Bounds on the spin states of ions of spin 1/2 and 1 joined by a ligand at 95°

The cluster has five orbitals and seven electrons, with model parameters in eV:
- ion A: orbital d₁ at ε = −1; U = 5
- ligand L: orbitals x and y at ε = −6; U = 4, J = 1.2
- ion B: orbitals d₁ and d₂ at ε = −4.4; U = 5, J = 0.8
Each atom has Σ εᵢnᵢ + U Σ nᵢ↑nᵢ↓, plus Kanamori's (U − 5J/2)nᵢnⱼ − 2J Sᵢ·Sⱼ + J(c†ᵢ↑c†ᵢ↓cⱼ↓cⱼ↑ + h.c.) for each pair of its orbitals. The hopping −t Σσ (c†ᵢσ cⱼσ + h.c.) has t = 0.88 for A(d₁)–L(x); t = −0.88 for B(d₁)–L(x); t = 0.81 for A(d₁)–L(y) and B(d₁)–L(y).

E(S) is this finite model's lowest energy with total spin S, measured from −19.2 eV, the rounded minimum without hopping. Which spin is lowest, and how much of the Hilbert space does a proof need?

Bounds are rounded outwards (lower ones down, upper ones up, after a tiny safety margin that can shift even round values). Differences and percentages come from the printed numbers, and those marked ≤ are rounded up.

Write n(s) for an atom with n electrons and spin s. The atomic multiplets used below are
- A: 0(0) at 0; 1(1/2) at −1; 2(0) at 3
- L: 2(1) at −11.6; 2(0) at −9.2 and −6.8; 3(1/2) at −12; 4(0) at −12
- B: 1(1/2) at −4.4; 2(1) at −6.2; 2(0) at −4.6; 3(1/2) at −2.2

Sort the states of spin S into classes by the multiplet on each atom. If a state's parts have lengths xₖ, then ⟨H⟩ ≥ Σ fₖxₖ² − 2Σ τₖₗxₖxₗ, where fₖ is class k's atomic energy and τₖₗ, for l < k, is the norm of the hopping between two classes. So this comparison matrix's lowest eigenvalue bounds E(S) from below. H also conserves the parity of the electron count in each of {A(d₁), L(x), L(y), B(d₁)} and B(d₂), so each parity sector can have its own matrix, and E(S) is at least the least of their bounds. Numerically a lowest state lies in (even, odd) for S = 1/2 and 3/2. There the matrix has 10 classes for S = 1/2 and four classes for S = 3/2.

class | A L B | f | τ to earlier rows, S = 1/2 | τ to earlier rows, S = 3/2 | x² at the bound, S = 3/2 | true weight
1 | 1(1/2) 4(0) 2(1) | 0 | – | – | 0.864 | 0.864
2 | 1(1/2) 4(0) 2(0) | 1.6 | – | no such state | – | –
3 | 1(1/2) 3(1/2) 3(1/2) | 4 | 1.20 to 1, 1.20 to 2 | 1.20 to 1 | 0.066 | 0.066
4 | 2(0) 3(1/2) 2(1) | 4 | 1.20 to 1 | 1.20 to 1 | 0.065 | 0.065
5 | 0(0) 4(0) 3(1/2) | 5 | 1.69 to 3 | no such state | – | –
6 | 2(0) 3(1/2) 2(0) | 5.6 | 1.20 to 2 | no such state | – | –
7 | 2(0) 4(0) 1(1/2) | 5.8 | 1.46 to 4, 0.846 to 6 | no such state | – | –
8 | 2(0) 2(1) 3(1/2) | 8.4 | 1.20 to 3, 0.598 to 4, 1.04 to 6 | 1.20 to 3, 1.20 to 4 | 0.005 | 0.005
9 | 2(0) 2(0) 3(1/2) | 10.8 | 1.20 to 3, 1.04 to 4, 0.598 to 6 | no such state | – | –
10 | 2(0) 2(0) 3(1/2) | 13.2 | 1.20 to 3, 1.04 to 4, 0.598 to 6 | no such state | – | –

With their entries unrounded, the matrices' lowest eigenvalues are at least −0.84392 and −0.65877. Next, keep all states below a cut in f. Alone they give an upper bound. Keeping their coupling to the rest, whose own block is replaced by floors from its comparison matrix, gives a lower bound. For S = 3/2 the cuts keep 1, 1, 7, 9 and 10 of 10 states. The last row is a verified diagonalization, and the others took 0.1 s in all.

method | E(1/2) | E(3/2)
classes by charge alone | ≥ −1.1068 | ≥ −0.6671
classes by multiplet | ≥ −0.9577 | ≥ −0.6671
classes by multiplet and parity | ≥ −0.8440 | ≥ −0.6588
cut at 1 eV | [−0.844, 0.001] | [−0.659, 0.001]
cut at 3 eV | [−0.844, 0.001] | [−0.659, 0.001]
cut at 6 eV | [−0.6528, −0.6196] | [−0.6586, −0.6193]
cut at 10 eV | [−0.6528, −0.6296] | [−0.6586, −0.6585]
cut at 16 eV | [−0.6528, −0.6527] | [−0.6586, −0.6585]
all states | [−0.65280, −0.65279] | [−0.65851, −0.65850]

For S = 3/2 the multiplet bound in the sector shown misses the last row's upper end by 0.00027 eV, or 0.041% of |E(3/2)|, which measures the gain from hopping. Making the true state's couplings between classes all negative changes nothing, so the slack comes from its parts not attaining the norms and floors. The ground state is a quartet, and the doublet is 5.70 to 5.72 meV higher. Given its upper bound, the rows down to the cut at 6 eV already exclude the other spin shown. Comparing the bounds by multiplet and parity with each other would wrongly favour S = 1/2.

With every hopping scaled, the bound by multiplet and parity and a numerical eigenvector give these brackets.

factor | E(1/2) | E(3/2) | width/|E(3/2)|
0.25 | [−0.04528, −0.04440] | [−0.04445, −0.04444] | ≤0.03%
0.5 | [−0.188, −0.174] | [−0.17482, −0.17479] | ≤0.02%
1.5 | [−2.035, −1.347] | [−1.36725, −1.36637] | 0.064%
2 | [−3.568, −2.185] | [−2.2237, −2.2218] | 0.086%